Magnetization curves of an Ising model on the hyperoctagon lattice, with J₁ and J₂

The infinite hyperoctagon lattice has sites (1,0,−1), (0,0,0), (−1,1,0), (0,−1,1), repeated with periods (2,2,2), (2,−2,2) and (−2,2,2), with metric R² = x² + y² + z². Each site has a spin σ = ±1, and H = Σ J σᵢσⱼ, counting each pair once, with couplings labelled by symmetry class.

class | R² | example | pairs per site
1 | 2 | (0,0,0) to (−1,1,0) | 3/2
2 | 6 | (2,1,−1) to (0,0,0) | 3

Bound the least energy per site E₀ at each magnetization M from 0 to 1, for (J₁, J₂) = (3, 2), (2, 1) and (10, 1).

With spatial averages M = ⟨σ⟩ and C = ⟨σᵢσⱼ⟩, the energy per site is E = (3/2)J₁C₁ + 3J₂C₂. An inequality that holds in every state of a small cluster can be averaged over all the cluster's symmetry images. That makes it a linear constraint on these moments in any configuration, periodic or not. Below, a, b, c, … are the values on a cluster's sites, in order, and brackets give the classes of their pairs. Coexisting domains of two structures attain the chord between their points (M, E). Kanamori's method proves a chord to be E₀ by writing E minus the chord as a sum of nonnegative terms.

For (3, 2), E = (9/2)C₁ + 6C₂. A search of periodic cells suggests these structures, with moments (M, C₁, C₂):
I: σ = −1 only where y ≡ 0 mod 2 (4-site cell); (0, −1/3, −1/3); E = −7/2
II: σ = −1 only where z ≡ 0 mod 3 (12-site cell); (1/3, 1/9, −1/3); E = −3/2
III: σ = −1 only where x + z ≡ 3 mod 4 (4-site cell); (1/2, 0, 0); E = 0
IV: σ = +1 everywhere; (1, 1, 1); E = 21/2

On the equilateral triangle a (1,0,−1), b (−1,1,0), c (0,−1,1) [all pairs in class 2], ⟨(a+b+c)²⟩ = 3 + 6C₂ ≥ 1, as the sum is odd, so L₁ = 1 + 3C₂ ≥ 0.
On the centred triangle a (1,0,−1), b (0,0,0), c (−1,1,0), d (0,−1,1) [ab, bc, bd in class 1; ac, ad, cd in 2], ⟨(a+b+c+d−1)²⟩ = 5 − 8M + 6C₁ + 6C₂ ≥ 1, so L₂ = 2 − 4M + 3C₁ + 3C₂ ≥ 0.
Chord I–II is exact, as E − (6M − 7/2) = (1/2)L₁ + (3/2)L₂ ≥ 0.
On (2,1,−1), (0,0,0) [in class 2], L₃ = ⟨(1−a)(1−b)⟩ = 1 − 2M + C₂ ≥ 0.
Chord II–III is exact, as E − (9M − 9/2) = (3/2)L₂ + (3/2)L₃ ≥ 0.
On (0,0,0), (−1,1,0) [in class 1], L₄ = ⟨(1−a)(1−b)⟩ = 1 − 2M + C₁ ≥ 0.
Chord III–IV is exact, as E − (21M − 21/2) = 6L₃ + (9/2)L₄ ≥ 0.

So in a field, with energy E − hM, M = 0 for 0 < h < 6, M = 1/3 for 6 < h < 9, M = 1/2 for 9 < h < 21 and M = 1 for h > 21. A linear program at fixed M also bounds E₀, starting from the range that the one-site moment leaves each term alone (Fréchet's inequalities). The table gives its bound at the M of I, II and III as larger clusters are admitted, and the worst gap there, relative to the 7/2 by which I beats a random arrangement with the same M, which has E = 0.

M | 0 | 1/3 | 1/2 | gap
each term alone (Fréchet) | −21/2 | −7/2 | 0 | 200%
plus L on ≤ 3 sites | −13/2 | −7/2 | 0 | 86%
plus L on ≤ 4 sites | −7/2 | −3/2 | 0 | 0

For (2, 1), E = 3C₁ + 3C₂. The candidates are:
I: M = 0, E = −2
III: M = 1/2, E = 0
IV: M = 1, E = 6

Chord I–III is exact, as E − (4M − 2) = L₂ ≥ 0.
Chord III–IV is exact, as E − (12M − 6) = 3L₃ + 3L₄ ≥ 0.
So M = 0 for 0 < h < 4, M = 1/2 for 4 < h < 12 and M = 1 for h > 12. At M = 0 the linear program's bound, with Fréchet's inequalities always kept, drops from −2 to −4 without L₂. No other single L matters there.

For (10, 1), E = 15C₁ + 3C₂. The candidates are:
V: σ = −1 only where 2x + y ≡ 0, 1 mod 4 (8-site cell); (0, −1, 1); E = −12
VI: σ = −1 only where 5x + 2y − z ≡ 0, 1, 8, 10 mod 12 (12-site cell); (1/6, −2/3, 1/3); E = −9
VII: σ = −1 only where 3x + 2y − z ≡ 0, 3 mod 8 (8-site cell); (1/4, −1/2, 1/6); E = −7
III: M = 1/2, E = 0
IV: M = 1, E = 18

On (1,0,−1), (0,0,0), (−1,1,0) [ab, bc in 1; ac in 2], (a+b+c)² ≥ 1 gives L₅ = 1 + 2C₁ + C₂ ≥ 0.
Chord V–VI is exact, as E − (18M − 12) = 9L₄ + 3L₅ ≥ 0.
On a cluster of 16 sites, optimized weights (not listed), checked on all 2¹⁶ states, give L₆ = 77 − 106M + 113C₁ + 52C₂ ≥ 0.
Chord VI–VII is not proved: E − (24M − 105/8) = (3/16)L₂ + (585/64)L₄ + (3/64)L₆ ≥ 0 falls 1/8 short, at moments (7/32, −9/16, 3/16) for which no structure was found.
Chord VII–III is exact, as E − (28M − 14) = L₂ + 12L₄ ≥ 0.
Chord III–IV is exact, as E − (36M − 18) = 3L₃ + 15L₄ ≥ 0.
So M = 0 for 0 < h < 18, M = 1/2 for 28 < h < 36 and M = 1 for h > 36. This leaves out the structures next to an unproved chord. At M = 0 the linear program's bound drops from −12 to −168/13 without L₅. No other single L matters there.

The searches whose results were kept took 1 s.